Weighted clusters for the spin-1/2 Heisenberg model on the triangle-decorated hyperhoneycomb lattice, J = (1, 1, 1, 1)

Spins 1/2 sit on the infinite hyperhoneycomb lattice with an extra site joined to both ends of every bond. Its 3D cell has ten sites (A1 to A4, B1, B2, C1 to C4), and A4(0,0,1) is A4 shifted by (0,0,1) cells. Each cell's 18 bonds form four symmetry classes:
class 1, J₁ = 1: A1–A4(0,0,1), A2–A3 (original bonds, making dimers)
class 2, J₂ = 1: A1–B1, A2–B2, A3–B2, A4–B1(0,0,−1) (making three-site paths)
class 3, J₃ = 1: A1–A2, A1–A2(0,1,0), A3–A4, A3–A4(1,0,0) (original bonds, making chains)
class 4, J₄ = 1: A1–C1, A1–C2, A2–C1, A2–C2(0,−1,0), A3–C3(1,0,0), A3–C4, A4–C3, A4–C4 (making chains)
H = Σ J Sᵢ·Sⱼ counts each bond once, with ħ = 1. Bound the ground-state energy per site, e.

Bounds are rounded outwards (lower ones down, upper ones up), and a tiny safety margin can shift even round values. Unless stated otherwise, gaps and percentages come from the printed numbers.

Let c₁, c₂, c₃, c₄ be the means of ⟨S·S⟩ over each class. Then e = 0.2 c₁ + 0.4 c₂ + 0.4 c₃ + 0.8 c₄. Adding angular momenta shows c₁ + 2c₂ ≥ −3/4 on a triangle (A1, B1, A4(0,0,1)) and c₃ + 2c₄ ≥ −3/4 on a triangle (A1, A2, C1). Multiplying by 0.2 and 0.4 and summing gives e ≥ −0.4500.

Any state bounds e from above. These repeat a unit along the given cell vectors, perhaps with commuting or disjoint gates on top, so that interval arithmetic can evaluate them on the infinite lattice.
optimized unit | repeated by | e ≤
ten unentangled spins | (1,0,0) (0,1,0) (0,0,1) | −0.225 + 10⁻⁶
ten spins with 18 commuting gates exp(−iθSᶻSᶻ), one a bond, in local axes | (1,0,0) (0,1,0) (0,0,1) | −0.3631
one 10-site cluster | (1,0,0) (0,1,0) (0,0,1) | −0.3821
one 10-site cluster joined by two 4-site gates | (1,0,0) (0,1,0) (0,0,1) | −0.3918

For Anderson's cluster bound, spread one cell's total couplings, 2 for c₁, 4 for c₂, 4 for c₃ and 8 for c₄, over the matching terms in a cluster, to make an operator W. Averaged over its symmetry copies, ⟨W⟩ = 10e in the ground state, so e ≥ λ/10 for its lowest eigenvalue λ. The weights can be tuned, and other terms added with weights that cancel over equivalent places, since neither changes that average. These are six of 50 clusters tried with tuned weights, each the best trade-off of bound and simplicity in its size range, except IV, picked as a weaker contrast:
I, A1 with its six neighbours: A1, B1, A4(0,0,1), C1, C2, A2, A2(0,1,0)
II, A1 with its six neighbours and two further sites: A1, B1, A4(0,0,1), C1, C2, A2, A2(0,1,0), C3(0,0,1), C4(0,0,1)
III, C1 with its two neighbours and eight further sites: C1, A1, A2, B1, B2, A3, A4(0,0,1), C2, C2(0,−1,0), A1(0,−1,0), A2(0,1,0)
IV, B1 with its two neighbours and eight further sites: B1, A1, A4(0,0,1), A2, A2(0,1,0), A3(0,0,1), A3(−1,0,1), C1(0,1,0), C2(0,−1,0), C3(1,0,1), C4(−1,0,1)
V, C1 with its two neighbours and ten further sites: C1, A1, A2, B1, B2, A3, A4(0,0,1), C2, C2(0,−1,0), A1(0,−1,0), A2(0,1,0), B1(0,−1,0), B2(0,1,0)
VI, B1 with its two neighbours and twelve further sites: B1, A1, A4(0,0,1), C1, C2, C3(0,0,1), C4(0,0,1), A2, A2(0,1,0), A3(0,0,1), A3(−1,0,1), C1(0,1,0), C2(0,−1,0), C3(1,0,1), C4(−1,0,1)

The table has certified lower bounds on e, with the number of free weights in brackets. The gap is from a row's best bound to the best trial state's energy, relative to that energy's magnitude, 0.3918.
cluster | sites | bonds by class | equal weights | tuned weights | added pair terms | added four-site terms | gap | seconds
I | 7 | 1+2+2+4 | −0.4501 | −0.4148 (2) | none free | none free | 5.9% | <0.1
II | 9 | 1+2+2+6 | −0.4997 | −0.4142 (3) | −0.4122 (6) | −0.4107 (24) | 4.8% | 0.4
III | 11 | 2+4+3+6 | −0.4501 | −0.4096 (4) | −0.4079 (9) | −0.4068 (57) | 3.8% | 2
IV | 11 | 1+2+4+4 | −0.7875 | none free | none free | none free | 101% | <0.1
V | 13 | 2+6+3+6 | −0.4758 | −0.4094 (5) | −0.4078 (16) | not run | 4.1% | 3
VI | 15 | 1+2+4+12 | −0.4888 | −0.4097 (2) | −0.4083 (4) | not run | 4.2% | 12
On III, tuned weights close 69% of the gap from −0.4501, added pair terms 2.9% and added four-site terms 1.9%. The 9 sites of II beat the 11 of IV by 0.3768.

Number the sites of III from 1 to 11. Each row's terms share its weight evenly.
for | terms | equal weight | mean in a ground state of that W | tuned weight
c₁ | 2–7, 3–6 | 2 | −0.083 | 2
c₂ | 2–4, 3–5 | 2 | −0.083 | 2.88
c₂ | 4–7, 5–6 | 2 | −0.583 | 1.12
c₃ | 2–3 | 4/3 | −0.083 | 2.03
c₃ | 2–11, 3–10 | 8/3 | −0.083 | 1.97
c₄ | 1–2, 1–3 | 8/3 | −0.333 | 4.29
c₄ | 2–8, 3–9 | 8/3 | −0.083 | 2.69
c₄ | 8–11, 9–10 | 8/3 | −0.583 | 1.02
Equal weights let c₄ be −0.583 on 8–11 but −0.083 on the equivalent 2–8. Tuning gives these two terms the weights 0.51 and 1.3, and both means become −0.332 in a mixture of the tuned W's lowest states. For total Sᶻ = 1/2, 3/2, 5/2, 7/2, 9/2, W's lowest levels are −4.0964, −4.0964, −4.0869, −4.0637, −1.2732, and no other sector goes below the least of them. With these rounded weights, interval Cholesky factorization proves W ≥ −4.0964, so e ≥ −0.4097. The table's −0.4096 comes from a separate certificate, with the weights tuned to seven decimals.

That optimum still tells apart operators that the lattice makes equivalent. Added terms equalize the sets (a), (b) and (c) in turn, each the best of up to four tried, using three of the five further free weights.
set | added terms | mean just before its turn | weight
(a) | S·S on 2–5, 3–4 | −0.031 | 0.26
(a) | S·S on 4–11, 5–10 | −0.151 | −0.26
(b) | S·S on 1–10, 1–11 | −0.064 | −0.18
(b) | S·S on 2–9, 3–8 | −0.024 | 0.18
(c) | S·S on 2–6, 3–7 | 0.074 | 0.08
(c) | S·S on 6–10, 7–11 | −0.043 | −0.08
The eight earlier weights are now 2, 2.84, 1.16, 2.15, 1.85, 3.92, 2.86, 1.22. With this rounding, W ≥ −4.0808, so e ≥ −0.4081, a gain of 0.0016. With unrounded weights, the three steps bring 61%, 13% and 26% of the gain. The table's −0.4079 comes from a separate certificate, with all nine free weights tuned to seven decimals.

The best lower bound is the table's entry for III with added four-site terms, whose certificate isn't printed. So −0.4068 ≤ e ≤ −0.3918, which is 0.1668 to 0.1818 below the unentangled state's −0.225. Diagonalizing 20 sites with periods (1,1,0) (1,0,−1) (1,−1,0) gives an uncertified −0.4013.
uncertified mean | optimum of cluster III | best trial state | difference × coefficient in e
c₁ | 0.0163 | 0.0592 | 0.0086
c₂ | −0.3522 | −0.3530 | −0.0003
c₃ | −0.0162 | 0.0419 | 0.0232
c₄ | −0.3284 | −0.3491 | −0.0166
The last column adds up to 0.0149, which differs from cluster III's gap of 0.0150 owing to rounding.

Retuning cluster V, without added terms, at other values of J₄ gives these bounds, beside its uncertified means:
J₄ | e ≥ | c₁ | c₂ | c₃ | c₄
0.25 | −0.3026 | −0.06 | −0.30 | −0.40 | −0.05
0.5 | −0.3183 | −0.03 | −0.32 | −0.34 | −0.12
0.75 | −0.3515 | 0.03 | −0.37 | −0.18 | −0.23
1.25 | −0.4815 | −0.01 | −0.32 | 0.08 | −0.39
1.5 | −0.5616 | −0.03 | −0.28 | 0.12 | −0.41
2 | −0.7310 | −0.05 | −0.23 | 0.16 | −0.43
Used as a trial state at another J₄, the original ground state has energy e + (0.8 c₄)(J₄ − 1), which can't be below that row's bound. Since e ≤ −0.3918, J₄ = 2 gives c₄ ≥ (−0.7310 + 0.3918)/0.8 ≥ −0.424 and J₄ = 0.75 gives c₄ ≤ (−0.3515 + 0.3918)/(−0.2) ≤ −0.201.